What an optimal T2′ certificate looks like

Example 1: Sc(CO)Cl with its Sc–C bond stretched to 3.80 Å (singlet), in the valence orbitals of 6-31G

Sc(CO)Cl, linear at the metal, with its Sc–C bond stretched from 2.02 to 3.80 Å. Its nuclei are fixed at these points, in Å:
Sc 0 0 −0.458
C 0 0 3.342
O 0 0 4.492
Cl 0 0 −2.728
We keep 20 electrons in 18 delocalized RHF/6-31G valence orbitals, freeze 32 core electrons and leave out everything beyond the span of the intrinsic atomic orbitals (built on a minimal ANO-RCC basis, with no 4p shell on Sc). They are named by their main parts. Filled in Hartree–Fock: 1 = σ(C–O) + sp(O), 2 = σ(Sc–Cl) + sp(Cl), 3 = sp(C) + σ(C–O) − sp(O), 4 = πx(C–O), 5 = πy(C–O), 6 = sp(C), 7 = σ(Sc–Cl) − sp(Cl), 8 = px(Cl), 9 = py(Cl), 10 = sd(Sc). Empty: 11 = dxy(Sc), 12 = dx²−y²(Sc), 13 = dyz(Sc), 14 = dxz(Sc), 15 = σ*(Sc–Cl), 16 = πx*(C–O), 17 = πy*(C–O), 18 = σ*(C–O).

H is the Hamiltonian in these orbitals, defined by its integrals rounded to doubles, and E₀ is its lowest singlet energy, in this finite basis and not the continuum. Energies are in millihartree, measured from the Hartree–Fock energy, rounded to −1331.87735 hartree. Hartree–Fock means the solution that our iterations reach, which need not be the lowest. Bounds are proved, rounding errors included, and other numbers are only computed. The bounds are rounded outwards, and the windows between them come from the printed numbers. A solve can stop short of its optimum, usually by under 0.1 millihartree, so two solves of the same program can differ slightly.

A lower bound L comes from a semidefinite program that writes H − L as a sum of squares, plus terms that vanish at this electron number and spin. The P, Q and G conditions supply the squares O†O in which O is a sum of terms a_p a_q (P), of terms a†_p a†_q (Q), or of terms a†_p a_q and a constant (G). The T2′ condition supplies (C + u)†(C + u) + (C + v)(C + v)†, whose three-body parts cancel. Here C is a sum of cubic terms a†_p a_q a_r, and u and v are sums of single annihilators. We use the doublet part of T2′, in which C has spin ½ and is a sum of terms E_pq a_r, where E_pq = a†_p↑ a_q↑ + a†_p↓ a_q↓. The dual program minimizes the energy over one- and two-electron density matrices that give the vanishing terms a zero mean and no allowed square a negative one. No real state need have these relaxed density matrices. A square's mean is a quadratic form in its coefficients, so each condition says that this form's matrix has no negative eigenvalue. To write it, we normal-order the terms with respect to Hartree–Fock, and count distinct products of spin-orbital operators as orthonormal.

An upper bound comes from a trial state, for which we try two or more choices of orbitals and starting point, suggested by a rough solve with T2′, and keep the most promising. Apart from the bound, we compute the state's second-order perturbation correction, from a random sample of its terms if there are too many to sum. After the rough solve, each solve starts near the trial state's density matrices or from an earlier solution, so a relaxed value that hardly affects the lower bound can stay too close to the trial state's.

A selected-CI trial state of about 500,000 determinants in natural orbitals gives E₀ ≤ −148.7, and second-order perturbation theory would lower its energy by less than 0.01. P, Q and G give E₀ ≥ −166.2, so the window between the bounds is 17.5 wide. Adding T2′ gives E₀ ≥ −149.7, a window of 1.0.

Where the energy is. The pair energy of two occupied orbitals is the mean of the terms of H that move an electron from each into the empty orbitals.
pair (a selection) | in the trial state | relaxed, with P, Q and G | relaxed, with T2′ too
1,1 | −4.2 | −5.7 | −4.2
1,4 | −8.8 | −9.7 | −8.9
1,6 | −2.1 | −3.2 | −2.2
3,3 | −4.2 | −5.0 | −4.3
3,4 | −3.4 | −4.1 | −3.5
3,6 | −3.7 | −4.4 | −3.7
4,4 | −15.6 | −17.1 | −15.8
4,5 | −29.5 | −32.5 | −29.7
5,6 | −6.9 | −6.8 | −7.0
6,6 | −8.5 | −11.4 | −8.6
10,10 | −8.6 | −9.0 | −8.6

Where the slack is. The certificate isn't unique, since a conserved quantity such as N̂ times an annihilator can be moved between C and u and v. We move all of those out of C, which makes its coefficients traceless. A block's weight is the sum of its squared coefficients, its rank counts its orthogonal squares that weigh over 1 millihartree, and its slack is the mean of its squares in the trial state. The slacks add up to the window, apart from rounding. A spin multiplet of squares counts once in the rank, and in full in the weight. With T2′, the ranks can depend on how many squares our solver starts with, and need not be what the optimum requires. With P, Q and G alone:
block | rank | weight | slack
singlet P | 26 | 1800 | 1.01
triplet P | 18 | 1600 | 0.12
singlet Q | 46 | 8500 | 3.37
triplet Q | 37 | 9400 | 1.67
singlet G | 63 | 10000 | 8.06
triplet G | 55 | 6600 | 3.23
With T2′:
block | rank | weight | slack
singlet P | 14 | 1000 | 0.03
triplet P | 8 | 1300 | 0.01
singlet Q | 19 | 5300 | 0.02
triplet Q | 16 | 5000 | 0.01
singlet G | 18 | 540 | 0.09
triplet G | 18 | 950 | 0.00
T2′ | 21 | 13000 | 0.83

Dressed annihilators. The Hartree–Fock state is annihilated by a_s if s is empty and by a†_s if s is filled. So call a_s the leading term of s, in u if s is empty and in v if it is filled. Let Z be the Gram matrix of the T2′ squares' coefficients, shared equally between the two spins, and let W be its block on the leading terms. Column s of Z W⁻¹ defines a square τ_s with the coefficient 1 on the leading term of s and 0 on the other leading terms. Here W is nearly singular, so in forming the τ_s we don't count the leading terms of 11 and 12. With no repulsion, W could be f − μ on the empty orbitals and μ − f on the filled ones, for the Fock matrix f and a Fermi level μ. The table compares them. It then gives, in thousandths, the trial state's mean of the leading term's square alone (n_s or 1 − n_s, for one spin), its mean of τ_s, and the mean of τ_s at the relaxed density matrices of P, Q and G, where a negative value is a violation. We start the solver with each W_ss near |f_ss − μ|. We stop it once the bound has settled, so a W_ss that hardly affects the bound can still be well off its optimal value.
orbital | f_ss | W_ss | leading term alone | τ_s | τ_s, relaxed
1 | −1575 | 1087 | 4.6 | 0.03 | −1.1
2 | −1038 | 763 | 0.4 | 0.00 | 0.0
3 | −825 | 360 | 6.3 | 0.13 | −2.7
4 | −662 | 241 | 27.3 | 0.22 | −2.4
5 | −662 | 240 | 27.3 | 0.22 | −2.3
6 | −593 | 155 | 14.7 | 0.16 | −4.8
7 | −470 | 253 | 5.8 | 0.02 | −0.6
8 | −440 | 201 | 3.8 | 0.02 | −0.2
9 | −440 | 202 | 3.8 | 0.02 | −0.2
10 | −248 | 13 | 38.0 | 1.36 | 6.7
11 | 103 | 4 | 9.4 | – | –
12 | 103 | 4 | 9.4 | – | –
13 | 120 | 24 | 7.0 | 0.20 | −1.8
14 | 120 | 24 | 7.0 | 0.20 | −1.8
15 | 124 | 96 | 24.9 | 0.24 | −4.3
16 | 147 | 55 | 31.6 | 0.30 | −10.4
17 | 147 | 55 | 31.6 | 0.31 | −10.5
18 | 817 | 572 | 10.9 | 0.07 | −3.2

Double excitations. If the state has the amplitude t on the excitation i↑ j↓ → a↑ b↓, then to first order τ_a needs the term −t E_bj a_i and τ_i the term t E_jb a_a, in order to vanish on it. First-order perturbation theory with the diagonal of f gives t = −(ai|bj)/Δ, where Δ = f_aa + f_bb − f_ii − f_jj. The trial state's counterpart is ⟨a†_a↑ a†_b↓ a_j↓ a_i↑⟩.
i,j → a,b (a selection) | (ai|bj) | Δ | first-order t | trial state | coefficient in τ_a | in τ_i
1,1 → 18,18 | 122 | 4784 | −0.026 | −0.029 | 0.032 | −0.027
3,3 → 17,17 | 45 | 1944 | −0.023 | −0.030 | 0.019 | −0.036
4,4 → 14,16 | 42 | 1591 | −0.026 | −0.031 | 0.040 | −0.036
4,5 → 16,13 | 34 | 1591 | −0.021 | −0.022 | 0.027 | −0.028
5,1 → 17,18 | 91 | 3201 | −0.028 | −0.029 | 0.034 | −0.035
5,4 → 17,14 | 34 | 1591 | −0.021 | −0.022 | 0.027 | −0.028
5,4 → 17,16 | 107 | 1618 | −0.066 | −0.068 | 0.083 | −0.084
5,5 → 13,17 | 42 | 1591 | −0.026 | −0.031 | 0.040 | −0.036
5,5 → 17,17 | 131 | 1618 | −0.081 | −0.094 | 0.102 | −0.110
5,6 → 17,18 | −56 | 2219 | 0.025 | 0.024 | −0.028 | 0.028
6,3 → 17,17 | 26 | 1712 | −0.015 | −0.027 | 0.013 | −0.037
6,6 → 17,17 | 52 | 1480 | −0.035 | −0.053 | 0.025 | −0.070
6,6 → 18,18 | 66 | 2820 | −0.023 | −0.025 | 0.040 | −0.037
7,7 → 15,15 | 39 | 1188 | −0.033 | −0.036 | 0.034 | −0.039
7,10 → 15,15 | −19 | 966 | 0.020 | 0.036 | −0.034 | 0.033
10,10 → 11,11 | 20 | 702 | −0.028 | −0.093 | – | 0.078
10,10 → 15,15 | 40 | 744 | −0.054 | −0.117 | 0.110 | −0.119

Other terms. These are the largest coefficients of E_pq a_r in some of the τ_s. Before each we give the integral (sr|pq), to which its product with a†_s contributes.

τ_10:
p,q,r | (sr|pq) | coefficient
11,11,10 | 356 | −1.18
12,12,10 | 356 | −1.18
5,5,10 | 116 | 0.87
4,4,10 | 116 | 0.87
1,1,10 | 118 | 0.86
18,18,10 | 130 | 0.86
6,6,10 | 153 | 0.85
3,3,10 | 113 | 0.84

τ_13:
p,q,r | (sr|pq) | coefficient
13,13,13 | 478 | 0.29
9,13,9 | 17 | 0.27
6,6,17 | 104 | 0.24
5,5,13 | 151 | −0.23
14,14,13 | 444 | 0.22
3,3,17 | 111 | 0.21
15,10,13 | −88 | −0.21
4,4,13 | 148 | −0.21

τ_15:
p,q,r | (sr|pq) | coefficient
5,5,15 | 122 | −0.34
4,4,15 | 122 | −0.34
1,1,15 | 124 | −0.33
18,18,15 | 139 | −0.32
3,3,15 | 118 | −0.32
6,6,15 | 167 | −0.32
2,2,15 | 270 | 0.28
15,15,15 | 437 | 0.28

τ_17:
p,q,r | (sr|pq) | coefficient
6,6,17 | 476 | 0.35
3,3,17 | 455 | 0.32
1,1,17 | 512 | 0.29
3,17,3 | 45 | 0.26
6,17,6 | 52 | 0.21
4,4,17 | 450 | 0.21
9,9,17 | 101 | −0.20
8,8,17 | 100 | −0.19

How the squares rebuild H. The term a†_s↑ a†_p↓ a_q↓ a_r↑ has the coefficient (sr|pq) in H. The T2′ squares supply it through products of a cubic term with a single operator from u or v, which can carry any of the four indices, and through products of two cubic terms. Up to rounding, the parts in each row add up to the integral.
integral (a selection) | value | single s | single r | single p | single q | two cubic terms | P | Q and G
(1,3|5,17) | 73 | 19 | 5 | 18 | 4 | 7 | 0 | 19
(1,4|1,4) | 111 | 24 | 8 | 24 | 8 | −9 | 0 | 57
(1,4|14,18) | 15 | 5 | 0 | 0 | 3 | 7 | 0 | 0
(1,18|1,18) | 122 | 32 | 18 | 32 | 18 | 2 | 0 | 20
(2,8|2,8) | 106 | 9 | 0 | 9 | 0 | −1 | 0 | 89
(3,6|5,17) | 84 | 7 | 1 | 22 | 6 | 38 | 0 | 9
(5,17|5,17) | 131 | 28 | 6 | 28 | 6 | 51 | 0 | 13
(6,17|18,17) | 16 | 4 | 0 | 1 | −1 | 12 | 0 | 0
(10,15|14,16) | 32 | 0 | 17 | 1 | 2 | 11 | 1 | 0
(13,17|13,17) | 74 | 3 | 5 | 3 | 5 | 54 | 3 | 1
(14,16|14,16) | 74 | 3 | 5 | 3 | 5 | 55 | 3 | 0

Example 2: the singlet C₂H₄O (SMILES [CH]OC), in the valence orbitals of 6-31G

The definitions and methods carry over from above, with every symbol now referring to this example.

The singlet C₂H₄O (SMILES [CH]OC, with its heavy atoms numbered from the left). Its nuclei are fixed at these points, in Å:
C1 −0.124 1.308 0
O 0.479 0.208 0
C3 −0.157 −1.083 0
H4 −1.241 1.21 0
H5 0.172 −1.619 0.89
H6 0.172 −1.619 −0.89
H7 −1.246 −0.978 0
We keep 18 electrons in 16 localized RHF/6-31G valence orbitals, freeze 6 core electrons and leave out everything beyond the span of the intrinsic atomic orbitals (built on a minimal ANO-RCC basis). Filled in Hartree–Fock: 1 = sp(C1), 2 = σ(C1–O), 3 = π(C1–O), 4 = σ(C1–H4), 5 = sp(O), 6 = σ(O–C3), 7 = σ(C3–H5), 8 = σ(C3–H6), 9 = σ(C3–H7). Empty: 10 = σ*(C1–O), 11 = π*(C1–O), 12 = σ*(C1–H4), 13 = σ*(O–C3), 14 = σ*(C3–H5), 15 = σ*(C3–H6), 16 = σ*(C3–H7).

Energies are in millihartree, measured from the Hartree–Fock energy, rounded to −152.72124 hartree.

A selected-CI trial state of about 1 million determinants in localized orbitals gives E₀ ≤ −177.2, and second-order perturbation theory would lower its energy by 0.05. P, Q and G give E₀ ≥ −235.3, so the window between the bounds is 58.1 wide. Adding T2′ gives E₀ ≥ −178.9, a window of 1.7.

Where the energy is.
pair (a selection) | in the trial state | relaxed, with P, Q and G | relaxed, with T2′ too
1,1: sp(C1), sp(C1) | −10.4 | −13.8 | −10.6
2,2: σ(C1–O), σ(C1–O) | −9.7 | −12.4 | −9.8
2,3: σ(C1–O), π(C1–O) | −15.0 | −16.7 | −15.1
2,6: σ(C1–O), σ(O–C3) | −5.9 | −7.3 | −5.9
3,3: π(C1–O), π(C1–O) | −9.0 | −11.0 | −9.1
3,6: π(C1–O), σ(O–C3) | −6.5 | −9.3 | −6.6
4,4: σ(C1–H4), σ(C1–H4) | −15.9 | −19.6 | −16.0
6,6: σ(O–C3), σ(O–C3) | −15.6 | −18.3 | −15.8
7,7: σ(C3–H5), σ(C3–H5) | −15.3 | −19.4 | −15.4
7,8: σ(C3–H5), σ(C3–H6) | −2.9 | −4.5 | −3.0
9,9: σ(C3–H7), σ(C3–H7) | −15.0 | −19.0 | −15.0

Where the slack is. With P, Q and G alone:
block | rank | weight | slack
singlet P | 20 | 970 | 2.46
triplet P | 4 | 620 | 1.13
singlet Q | 39 | 4200 | 6.70
triplet Q | 20 | 4300 | 4.82
singlet G | 65 | 15000 | 31.86
triplet G | 40 | 5900 | 11.04
With T2′:
block | rank | weight | slack
singlet P | 7 | 600 | 0.05
triplet P | 0 | under 1 | 0.00
singlet Q | 13 | 1800 | 0.07
triplet Q | 2 | 100 | 0.00
singlet G | 6 | 1300 | 0.24
triplet G | 3 | 41 | 0.00
T2′ | 16 | 16000 | 1.23

Dressed annihilators.
orbital | f_ss | W_ss | leading term alone | τ_s | τ_s, relaxed
1 sp(C1) | −417 | 108 | 20.0 | 1.59 | −9.9
2 σ(C1–O) | −1204 | 827 | 9.3 | 0.07 | −2.9
3 π(C1–O) | −596 | 259 | 19.3 | 0.23 | −7.0
4 σ(C1–H4) | −694 | 389 | 11.8 | 0.22 | −5.7
5 sp(O) | −729 | 375 | 3.9 | 0.17 | −1.9
6 σ(O–C3) | −971 | 612 | 13.5 | 0.22 | −6.2
7 σ(C3–H5) | −713 | 425 | 11.6 | 0.07 | −4.9
8 σ(C3–H6) | −713 | 425 | 11.6 | 0.07 | −4.9
9 σ(C3–H7) | −724 | 423 | 11.2 | 0.06 | −4.3
10 σ*(C1–O) | 738 | 549 | 12.4 | 0.10 | −6.3
11 π*(C1–O) | 195 | 73 | 34.1 | 0.54 | 0.0
12 σ*(C1–H4) | 597 | 485 | 13.4 | 0.13 | −7.1
13 σ*(O–C3) | 465 | 279 | 17.9 | 0.35 | −9.7
14 σ*(C3–H5) | 588 | 454 | 11.3 | 0.06 | −4.3
15 σ*(C3–H6) | 588 | 454 | 11.3 | 0.06 | −4.3
16 σ*(C3–H7) | 584 | 453 | 11.7 | 0.07 | −5.2

Off the diagonal:
orbitals (a selection) | f_st | W_st
2,6 (occupied) | −231 | 208
2,5 (occupied) | −201 | 191
5,6 (occupied) | −193 | 182
1,4 (occupied) | −129 | 121
10,13 (empty) | 112 | 90
12,13 (empty) | −62 | −55
10,16 (empty) | 48 | 42
10,12 (empty) | −25 | −21

Double excitations.
i,j → a,b (a selection) | (ai|bj) | Δ | first-order t | trial state | coefficient in τ_a | in τ_i
1,1 → 10,10: sp(C1), sp(C1) → σ*(C1–O), σ*(C1–O) | 44 | 2310 | −0.019 | −0.024 | 0.030 | −0.025
1,1 → 11,11: sp(C1), sp(C1) → π*(C1–O), π*(C1–O) | 68 | 1224 | −0.056 | −0.110 | 0.077 | −0.130
1,1 → 12,12: sp(C1), sp(C1) → σ*(C1–H4), σ*(C1–H4) | 33 | 2028 | −0.016 | −0.020 | 0.017 | −0.021
1,5 → 11,11: sp(C1), sp(O) → π*(C1–O), π*(C1–O) | −9 | 1536 | 0.006 | 0.022 | −0.027 | 0.008
2,2 → 10,10: σ(C1–O), σ(C1–O) → σ*(C1–O), σ*(C1–O) | 169 | 3884 | −0.044 | −0.053 | 0.049 | −0.058
2,3 → 10,11: σ(C1–O), π(C1–O) → σ*(C1–O), π*(C1–O) | 100 | 2733 | −0.037 | −0.045 | 0.039 | −0.045
2,6 → 10,13: σ(C1–O), σ(O–C3) → σ*(C1–O), σ*(O–C3) | −68 | 3378 | 0.020 | 0.021 | −0.018 | 0.022
3,1 → 11,13: π(C1–O), sp(C1) → π*(C1–O), σ*(O–C3) | 17 | 1673 | −0.010 | −0.022 | 0.005 | −0.014
3,3 → 11,11: π(C1–O), π(C1–O) → π*(C1–O), π*(C1–O) | 100 | 1582 | −0.063 | −0.082 | 0.072 | −0.083
3,6 → 11,13: π(C1–O), σ(O–C3) → π*(C1–O), σ*(O–C3) | −56 | 2227 | 0.025 | 0.027 | −0.028 | 0.034
4,4 → 11,11: σ(C1–H4), σ(C1–H4) → π*(C1–O), π*(C1–O) | 36 | 1778 | −0.020 | −0.019 | 0.017 | −0.019
4,4 → 12,12: σ(C1–H4), σ(C1–H4) → σ*(C1–H4), σ*(C1–H4) | 159 | 2582 | −0.062 | −0.094 | 0.075 | −0.090
6,6 → 13,13: σ(O–C3), σ(O–C3) → σ*(O–C3), σ*(O–C3) | 176 | 2872 | −0.061 | −0.085 | 0.072 | −0.091
7,8 → 14,15: σ(C3–H5), σ(C3–H6) → σ*(C3–H5), σ*(C3–H6) | 42 | 2602 | −0.016 | −0.019 | 0.015 | −0.016
8,8 → 15,15: σ(C3–H6), σ(C3–H6) → σ*(C3–H6), σ*(C3–H6) | 159 | 2602 | −0.061 | −0.091 | 0.077 | −0.076
9,9 → 16,16: σ(C3–H7), σ(C3–H7) → σ*(C3–H7), σ*(C3–H7) | 158 | 2616 | −0.060 | −0.090 | 0.075 | −0.081

Other terms.

τ_4, led by σ(C1–H4):
p,q,r | (sr|pq) | coefficient
7,7,13: σ(C3–H5), σ(C3–H5), σ*(O–C3) | 7 | −0.18
8,8,13: σ(C3–H6), σ(C3–H6), σ*(O–C3) | 7 | −0.18
14,14,13: σ*(C3–H5), σ*(C3–H5), σ*(O–C3) | 7 | −0.18
15,15,13: σ*(C3–H6), σ*(C3–H6), σ*(O–C3) | 7 | −0.18
9,9,13: σ(C3–H7), σ(C3–H7), σ*(O–C3) | 4 | −0.17
16,16,13: σ*(C3–H7), σ*(C3–H7), σ*(O–C3) | 5 | −0.17
2,2,13: σ(C1–O), σ(C1–O), σ*(O–C3) | 3 | 0.15
10,10,13: σ*(C1–O), σ*(C1–O), σ*(O–C3) | 1 | 0.14

τ_12, led by σ*(C1–H4):
p,q,r | (sr|pq) | coefficient
4,4,12: σ(C1–H4), σ(C1–H4), σ*(C1–H4) | 629 | 0.14
7,7,13: σ(C3–H5), σ(C3–H5), σ*(O–C3) | −1 | 0.09
8,8,13: σ(C3–H6), σ(C3–H6), σ*(O–C3) | −1 | 0.09
9,9,13: σ(C3–H7), σ(C3–H7), σ*(O–C3) | 0 | 0.09
14,14,13: σ*(C3–H5), σ*(C3–H5), σ*(O–C3) | −1 | 0.09
15,15,13: σ*(C3–H6), σ*(C3–H6), σ*(O–C3) | −1 | 0.09
16,16,13: σ*(C3–H7), σ*(C3–H7), σ*(O–C3) | 0 | 0.09
2,2,13: σ(C1–O), σ(C1–O), σ*(O–C3) | −20 | −0.09

How the squares rebuild H.
integral (a selection) | value | single s | single r | single p | single q | two cubic terms | P | Q and G
(2,3|2,3) | 76 | 10 | 8 | 10 | 8 | 5 | 0 | 35
(2,10|2,10) | 169 | 43 | 27 | 43 | 27 | −2 | 1 | 29
(3,5|3,5) | 66 | −1 | 0 | −1 | 0 | −1 | 0 | 70
(3,5|11,5) | −33 | 1 | −6 | −3 | −7 | −1 | 0 | −17
(4,10|12,10) | 23 | 4 | 15 | 0 | 3 | 1 | −1 | 1
(4,11|12,11) | 27 | 18 | 2 | 2 | 3 | 1 | −1 | 1
(5,6|5,13) | 29 | 5 | −1 | 3 | 8 | 0 | 0 | 14
(6,13|6,13) | 176 | 48 | 19 | 48 | 19 | −3 | 4 | 39
(7,8|14,15) | 15 | 4 | 4 | 4 | 4 | 0 | 0 | 0
(10,11|10,11) | 39 | 20 | −4 | 20 | −4 | −1 | 6 | 2
(10,12|10,12) | 29 | 7 | −4 | 7 | −4 | −1 | 22 | 1

Example 3: Zn(CO)O with its Zn–O4 bond stretched to 2.20 Å (singlet), in the valence orbitals of 6-31G

The definitions and methods carry over from above, with every symbol now referring to this example.

Zn(CO)O, bent to 120°, with its Zn–O4 bond stretched from 1.61 to 2.20 Å. Its nuclei are fixed at these points, in Å:
Zn 0.391 −0.425 0
C 0.01 1.354 0
O3 −0.23 2.479 0
O4 −1.243 −1.899 0
We keep 28 electrons in 21 localized RHF/6-31G valence orbitals, freeze 24 core electrons and leave out everything beyond the span of the intrinsic atomic orbitals (built on a minimal ANO-RCC basis, with the valence p shell on Zn). Filled in Hartree–Fock: 1 = dxz(Zn), 2 = d(Zn), 3 = dyz(Zn), 4 = d′(Zn), 5 = d′′(Zn), 6 = σ(Zn–C), 7 = σ(Zn–O4), 8 = σ(C–O3), 9 = π(C–O3), 10 = πz(C–O3), 11 = sp(O3), 12 = s(O4), 13 = p(O4), 14 = pz(O4). Empty: 15 = pz(Zn), 16 = p(Zn), 17 = σ*(Zn–C), 18 = σ*(Zn–O4), 19 = σ*(C–O3), 20 = π*(C–O3), 21 = πz*(C–O3).

Energies are in millihartree, measured from the Hartree–Fock energy, rounded to −1964.77302 hartree.

A selected-CI trial state of about 500,000 determinants in localized orbitals gives E₀ ≤ −283.6, and second-order perturbation theory would lower its energy by 0.84. P, Q and G give E₀ ≥ −354.0, so the window between the bounds is 70.4 wide. Adding T2′ gives E₀ ≥ −296.2, a window of 12.6.

Where the energy is.
pair (a selection) | in the trial state | relaxed, with P, Q and G | relaxed, with T2′ too
6,6: σ(Zn–C), σ(Zn–C) | −10.0 | −17.0 | −10.1
7,7: σ(Zn–O4), σ(Zn–O4) | −18.6 | −19.5 | −18.7
7,13: σ(Zn–O4), p(O4) | −17.2 | −17.4 | −16.1
7,14: σ(Zn–O4), pz(O4) | −16.1 | −18.2 | −17.1
8,8: σ(C–O3), σ(C–O3) | −7.8 | −10.8 | −8.0
8,9: σ(C–O3), π(C–O3) | −15.2 | −16.5 | −15.1
8,10: σ(C–O3), πz(C–O3) | −15.6 | −16.6 | −15.2
9,9: π(C–O3), π(C–O3) | −16.3 | −19.3 | −16.7
9,10: π(C–O3), πz(C–O3) | −30.4 | −32.9 | −30.8
10,10: πz(C–O3), πz(C–O3) | −17.5 | −19.7 | −17.1

Where the slack is. With P, Q and G alone:
block | rank | weight | slack
singlet P | 20 | 1100 | 4.44
triplet P | 8 | 430 | 1.20
singlet Q | 100 | 15000 | 7.78
triplet Q | 69 | 23000 | 4.83
singlet G | 102 | 14000 | 40.58
triplet G | 60 | 5800 | 11.50
With T2′:
block | rank | weight | slack
singlet P | 8 | 340 | 0.38
triplet P | 0 | under 1 | 0.00
singlet Q | 36 | 12000 | 0.48
triplet Q | 21 | 15000 | 0.15
singlet G | 25 | 1200 | 0.46
triplet G | 20 | 920 | 0.02
T2′ | 24 | 18000 | 10.99

Dressed annihilators. Here W is nearly singular, so in forming the τ_s we don't count the leading terms of 13, 14 and 18.
orbital | f_ss | W_ss | leading term alone | τ_s | τ_s, relaxed
1 dxz(Zn) | −813 | 368 | 0.2 | 0.07 | 0.0
2 d(Zn) | −812 | 372 | 0.2 | 0.07 | 0.0
3 dyz(Zn) | −810 | 367 | 0.4 | 0.11 | 0.0
4 d′(Zn) | −807 | 373 | 0.8 | 0.20 | −0.5
5 d′′(Zn) | −802 | 374 | 0.9 | 0.19 | −0.3
6 σ(Zn–C) | −807 | 357 | 24.3 | 1.38 | −22.5
7 σ(Zn–O4) | −314 | 83 | 172.0 | 11.64 | −37.7
8 σ(C–O3) | −1538 | 975 | 8.2 | 0.20 | −1.7
9 π(C–O3) | −744 | 295 | 29.2 | 0.95 | −6.3
10 πz(C–O3) | −744 | 295 | 31.0 | 0.90 | −6.6
11 sp(O3) | −990 | 463 | 3.0 | 0.34 | −1.4
12 s(O4) | −1050 | 628 | 6.7 | 0.50 | −1.9
13 p(O4) | −381 | 7 | 168.8 | – | –
14 pz(O4) | −380 | 5 | 93.7 | – | –
15 pz(Zn) | 101 | 94 | 69.0 | 6.38 | −22.9
16 p(Zn) | 163 | 117 | 98.7 | 7.70 | −25.0
17 σ*(Zn–C) | 299 | 280 | 8.9 | 0.84 | −6.0
18 σ*(Zn–O4) | 160 | 66 | 216.4 | – | –
19 σ*(C–O3) | 733 | 538 | 11.1 | 0.34 | −6.7
20 π*(C–O3) | 65 | 47 | 74.7 | 23.65 | −71.8
21 πz*(C–O3) | 63 | 44 | 60.9 | 16.79 | −41.7

Off the diagonal:
orbitals (a selection) | f_st | W_st
8,11 (occupied) | −271 | 248
7,12 (occupied) | −164 | 129
6,8 (occupied) | −106 | 95
6,7 (occupied) | −86 | 60
16,18 (empty) | −109 | −67
16,20 (empty) | −88 | −51
15,21 (empty) | −81 | −46
17,19 (empty) | 60 | 46

Double excitations.
i,j → a,b (a selection) | (ai|bj) | Δ | first-order t | trial state | coefficient in τ_a | in τ_i
6,6 → 20,20: σ(Zn–C), σ(Zn–C) → π*(C–O3), π*(C–O3) | 72 | 1744 | −0.041 | −0.048 | 0.065 | −0.067
6,6 → 21,21: σ(Zn–C), σ(Zn–C) → πz*(C–O3), πz*(C–O3) | 72 | 1740 | −0.041 | −0.049 | 0.062 | −0.068
7,7 → 18,18: σ(Zn–O4), σ(Zn–O4) → σ*(Zn–O4), σ*(Zn–O4) | 140 | 948 | −0.148 | −0.111 | – | −0.386
7,13 → 16,18: σ(Zn–O4), p(O4) → p(Zn), σ*(Zn–O4) | −5 | 1018 | 0.005 | 0.053 | 0.017 | 0.016
7,13 → 18,18: σ(Zn–O4), p(O4) → σ*(Zn–O4), σ*(Zn–O4) | 0 | 1015 | 0.000 | 0.078 | – | 0.036
7,13 → 18,20: σ(Zn–O4), p(O4) → σ*(Zn–O4), π*(C–O3) | −10 | 920 | 0.011 | 0.062 | – | 0.036
7,14 → 15,18: σ(Zn–O4), pz(O4) → pz(Zn), σ*(Zn–O4) | 6 | 955 | −0.006 | −0.036 | −0.005 | 0.015
7,14 → 18,21: σ(Zn–O4), pz(O4) → σ*(Zn–O4), πz*(C–O3) | 4 | 917 | −0.004 | −0.049 | – | −0.031
8,8 → 19,19: σ(C–O3), σ(C–O3) → σ*(C–O3), σ*(C–O3) | 168 | 4542 | −0.037 | −0.044 | 0.045 | −0.049
8,9 → 19,20: σ(C–O3), π(C–O3) → σ*(C–O3), π*(C–O3) | 123 | 3080 | −0.040 | −0.040 | 0.045 | −0.049
8,10 → 19,21: σ(C–O3), πz(C–O3) → σ*(C–O3), πz*(C–O3) | 123 | 3078 | −0.040 | −0.041 | 0.045 | −0.050
9,9 → 20,20: π(C–O3), π(C–O3) → π*(C–O3), π*(C–O3) | 154 | 1618 | −0.095 | −0.102 | 0.057 | −0.122
9,10 → 20,21: π(C–O3), πz(C–O3) → π*(C–O3), πz*(C–O3) | 126 | 1616 | −0.078 | −0.073 | 0.057 | −0.091
10,10 → 21,21: πz(C–O3), πz(C–O3) → πz*(C–O3), πz*(C–O3) | 155 | 1614 | −0.096 | −0.109 | 0.041 | −0.124
13,7 → 16,18: p(O4), σ(Zn–O4) → p(Zn), σ*(Zn–O4) | −40 | 1018 | 0.039 | 0.110 | −0.082 | –
13,13 → 16,16: p(O4), p(O4) → p(Zn), p(Zn) | 23 | 1088 | −0.021 | −0.037 | 0.016 | –
14,7 → 15,18: pz(O4), σ(Zn–O4) → pz(Zn), σ*(Zn–O4) | 46 | 955 | −0.048 | −0.103 | 0.110 | –
14,14 → 15,15: pz(O4), pz(O4) → pz(Zn), pz(Zn) | 23 | 962 | −0.024 | −0.038 | 0.021 | –

Other terms.

τ_6, led by σ(Zn–C):
p,q,r | (sr|pq) | coefficient
13,13,18: p(O4), p(O4), σ*(Zn–O4) | 34 | −0.13
14,14,18: pz(O4), pz(O4), σ*(Zn–O4) | 35 | −0.12
12,12,18: s(O4), s(O4), σ*(Zn–O4) | 39 | −0.12
11,11,6: sp(O3), sp(O3), σ(Zn–C) | 276 | 0.11
19,19,17: σ*(C–O3), σ*(C–O3), σ*(Zn–C) | −88 | 0.11
11,11,11: sp(O3), sp(O3), sp(O3) | 5 | −0.10
8,8,6: σ(C–O3), σ(C–O3), σ(Zn–C) | 432 | 0.10
8,8,17: σ(C–O3), σ(C–O3), σ*(Zn–C) | −75 | 0.10

τ_7, led by σ(Zn–O4):
p,q,r | (sr|pq) | coefficient
13,13,18: p(O4), p(O4), σ*(Zn–O4) | −207 | 0.52
14,14,18: pz(O4), pz(O4), σ*(Zn–O4) | −209 | 0.49
12,12,18: s(O4), s(O4), σ*(Zn–O4) | −238 | 0.47
7,18,18: σ(Zn–O4), σ*(Zn–O4), σ*(Zn–O4) | 140 | −0.39
3,3,18: dyz(Zn), dyz(Zn), σ*(Zn–O4) | 81 | −0.30
5,5,18: d′′(Zn), d′′(Zn), σ*(Zn–O4) | 79 | −0.29
1,1,18: dxz(Zn), dxz(Zn), σ*(Zn–O4) | 83 | −0.28
4,4,18: d′(Zn), d′(Zn), σ*(Zn–O4) | 81 | −0.28

τ_9, led by π(C–O3):
p,q,r | (sr|pq) | coefficient
9,20,9: π(C–O3), π*(C–O3), π(C–O3) | −114 | 0.15
11,11,20: sp(O3), sp(O3), π*(C–O3) | −204 | 0.13
9,9,9: π(C–O3), π(C–O3), π(C–O3) | 628 | −0.12
9,20,20: π(C–O3), π*(C–O3), π*(C–O3) | 154 | −0.12
10,10,9: πz(C–O3), πz(C–O3), π(C–O3) | 574 | −0.10
6,20,6: σ(Zn–C), π*(C–O3), σ(Zn–C) | 38 | −0.10
11,11,9: sp(O3), sp(O3), π(C–O3) | 629 | −0.10
10,21,9: πz(C–O3), πz*(C–O3), π(C–O3) | −98 | 0.09

τ_20, led by π*(C–O3):
p,q,r | (sr|pq) | coefficient
8,8,20: σ(C–O3), σ(C–O3), π*(C–O3) | 590 | 0.65
19,19,20: σ*(C–O3), σ*(C–O3), π*(C–O3) | 573 | 0.57
11,11,20: sp(O3), sp(O3), π*(C–O3) | 474 | 0.44
9,9,20: π(C–O3), π(C–O3), π*(C–O3) | 531 | 0.41
10,10,20: πz(C–O3), πz(C–O3), π*(C–O3) | 496 | 0.38
1,1,20: dxz(Zn), dxz(Zn), π*(C–O3) | 257 | −0.38
2,2,20: d(Zn), d(Zn), π*(C–O3) | 258 | −0.38
14,14,18: pz(O4), pz(O4), σ*(Zn–O4) | 3 | −0.35

How the squares rebuild H.
integral (a selection) | value | single s | single r | single p | single q | two cubic terms | P | Q and G
(6,20|19,20) | 28 | 15 | 0 | 3 | 1 | 7 | 0 | 1
(6,21|19,21) | 27 | 14 | 0 | 3 | 1 | 7 | 0 | 1
(7,12|18,12) | −67 | 1 | −19 | −3 | −24 | 4 | 0 | −25
(8,10|19,21) | 51 | 3 | 16 | 19 | 4 | 8 | 0 | 1
(8,19|8,19) | 168 | 44 | 25 | 44 | 25 | 2 | 0 | 27
(10,11|21,11) | −54 | 1 | −14 | −3 | −14 | 0 | 0 | −23
(10,21|10,21) | 155 | 38 | 3 | 38 | 3 | 45 | 0 | 29
(12,13|12,13) | 143 | 33 | 1 | 33 | 1 | −6 | 0 | 82
(12,14|12,14) | 145 | 18 | 0 | 18 | 0 | −4 | 0 | 113
(19,20|19,20) | 44 | 23 | 1 | 23 | 1 | −6 | 0 | 1